Sum-rule bounds on the π polarizability of thioformamide

Thioformamide, CH₃NS, is the planar all-trans zigzag NH₂–CH–S, numbered 1 to 3 in that order. Its chain bonds lie in the yz plane at ±30° to +y, with the even atoms towards +z, and all its angles are 120°. It has N1–C2 = 1.34, C2–S3 = 1.65, N–H = 1.01 and C–H = 1.09 Å. Ĥ is the Coulomb Hamiltonian of 4 π electrons (28 more are frozen) in 3 orbitals: π₁² π₂² of Hartree–Fock (RHF) in cc-pVDZ, and the virtual π combination closest to the STO-3G space. Its rounded integrals define a finite-basis problem, not the continuum one. Energies are in Eh, with totals counted from E(RHF) = −491.593 Eh. The Fock levels are π₁ −0.535 (65% on N1), π₂ −0.332 (70% on S3) and π₃ 0.204 (62% on C2). Percentages are uncertified weights of orbitals on atoms and, below, of vectors in excitations i → a of the RHF determinant (only the largest are listed).

ψ is the lowest of 6 ¹A′ states (in Cs). An excited state n, at ω above it, has strength s = |⟨n|Y|ψ⟩|², where Y sums the electrons' coordinates. Bound α_yy = 2Σs/ω, and likewise α_zz, in atomic units, from the sums m_k = Σsωᵏ, which are expectation values in ψ, and a sharp floor under ω. Bounds are rounded outwards. Widths are taken from the printed bounds; other table entries, intermediate steps and diagnostics use unrounded values.

Y takes ψ into 5 excited ¹A′ states, as 89% π₂ → π₃ and 6.2% π₁ → π₃. The lowest (87% π₂ → π₃) has ω ≥ Δ = 0.293. Both ψ and Δ come from an untimed diagonalization, and are then verified. The sums are m₀ = 3.60998, m₁ = 1.10169, m₂ = 0.353546 and m₃ = 0.127489. Putting every ω at Δ gives Unsöld's α_yy ≤ 2m₀/Δ = 7.2200/0.293 ≈ 24.7. The mean is a₁ = m₁/m₀ = 0.30518, so by convexity α_yy ≥ 7.2200/0.30518 ≈ 23.65. With the variance b₁² = m₂/m₀ − a₁² ≈ 0.004802, the worst case is a 2×2 matrix with elements a₁, b₁ and a* that has one level at Δ. That needs a* = 0.293 + 0.004802/(0.30518 − 0.293) ≈ 0.6873, so α_yy ≤ 7.2200/(0.30518 − 0.004802/0.6873) ≈ 24.22. From m₃ the true element is a₂ ≈ 0.8252, and 7.2200/(0.30518 − 0.004802/0.8252) ≈ 24.118 is a lower bound again. In general the sums through m_2k fix k Lanczos steps, and α_yy = 2m₀/(a₁ − b₁²/(a₂ − b₂²/…)). As the derivatives of 1/ω alternate in sign, this is too low when cut off after a_k (Gauss), and too high when closed by the a* that puts a pole at Δ (Radau):
k | a_k | b_k | a* | α_yy ≥ | ≤ | width/middle
1 | 0.3052 | 0.06930 | 0.6873 | 23.65 | 24.22 | 2.4%
2 | 0.8252 | 0.2151 | 0.6285 | 24.118 | 24.165 | 0.19%
3 | 0.8135 | 0.2827 | 0.7251 | 24.1528 | 24.1588 | 0.025%

The 3 steps take 0.5 ms. At k = 2, Gauss puts the rounded strengths 3.549 at 0.296 and 0.061 at 0.834, and Radau 3.459 at 0.293, 0.123 at 0.497 and 0.028 at 0.968. The uncertified spectrum's main lines are 3.47 at 0.293 (87% π₂ → π₃) and 0.0987 at 0.470 (88% π₁ → π₃). Radau's pole at Δ gives 98% of its bound, and the real level 98% of α_yy. The upper side has 14% of the unrounded slack. The oscillator strengths sum to 2m₁ = 2.20, against 4 active electrons.

Z takes ψ into 5 excited ¹A′ states, as 65% π₁ → π₃ and 32% π₂ → π₃. The lowest (87% π₂ → π₃) has ω ≥ Δ = 0.293. Here m₀ = 0.7868, so α_zz ≤ 1.574/0.293 ≈ 5.38, and then:
k | a_k | b_k | a* | α_zz ≥ | ≤ | width/middle
1 | 0.4453 | 0.1104 | 0.3731 | 3.53 | 3.82 | 7.9%
2 | 0.6404 | 0.3195 | 0.6750 | 3.691 | 3.744 | 1.4%
3 | 0.7830 | 0.2446 | 0.8468 | 3.7344 | 3.7400 | 0.15%

By each table's last row, the difference α_yy − α_zz lies in [20.4128, 20.4244], and its sign is settled at k = 1. At a frequency ν < 0.293, 2/ω becomes 1/(ω − ν) + 1/(ω + ν). At k = 3, the ν² coefficient of α_yy lies in [276.05, 276.73], and α_yy(ν) in:
ν | k = 1 | k = 2 | k = 3
0.088 | [25.80, 26.59] | [26.442, 26.522] | [26.500, 26.513]
0.18 | [36.2, 38.8] | [38.17, 38.56] | [38.429, 38.519]
0.26 | [86.2, 112.9] | [104.8, 111.9] | [108.9, 111.5]

Changing C2–S3 from 1.65 Å, with new orbitals:
C2–S3 | Δ | m₀ | a₁ | b₁ | α_yy at k = 1 | at k = 3
1.50 Å | 0.340 | 3.209 | 0.3484 | 0.0618 | [18.42, 18.69] | [18.6603, 18.6609]
1.80 Å | 0.256 | 3.842 | 0.2763 | 0.0797 | [27.8, 29.0] | [28.8504, 28.8601]
2.00 Å | 0.236 | 3.465 | 0.2746 | 0.0947 | [25.2, 27.2] | [26.9045, 26.9124]

So α_yy is higher at 1.80 Å than at any other value shown.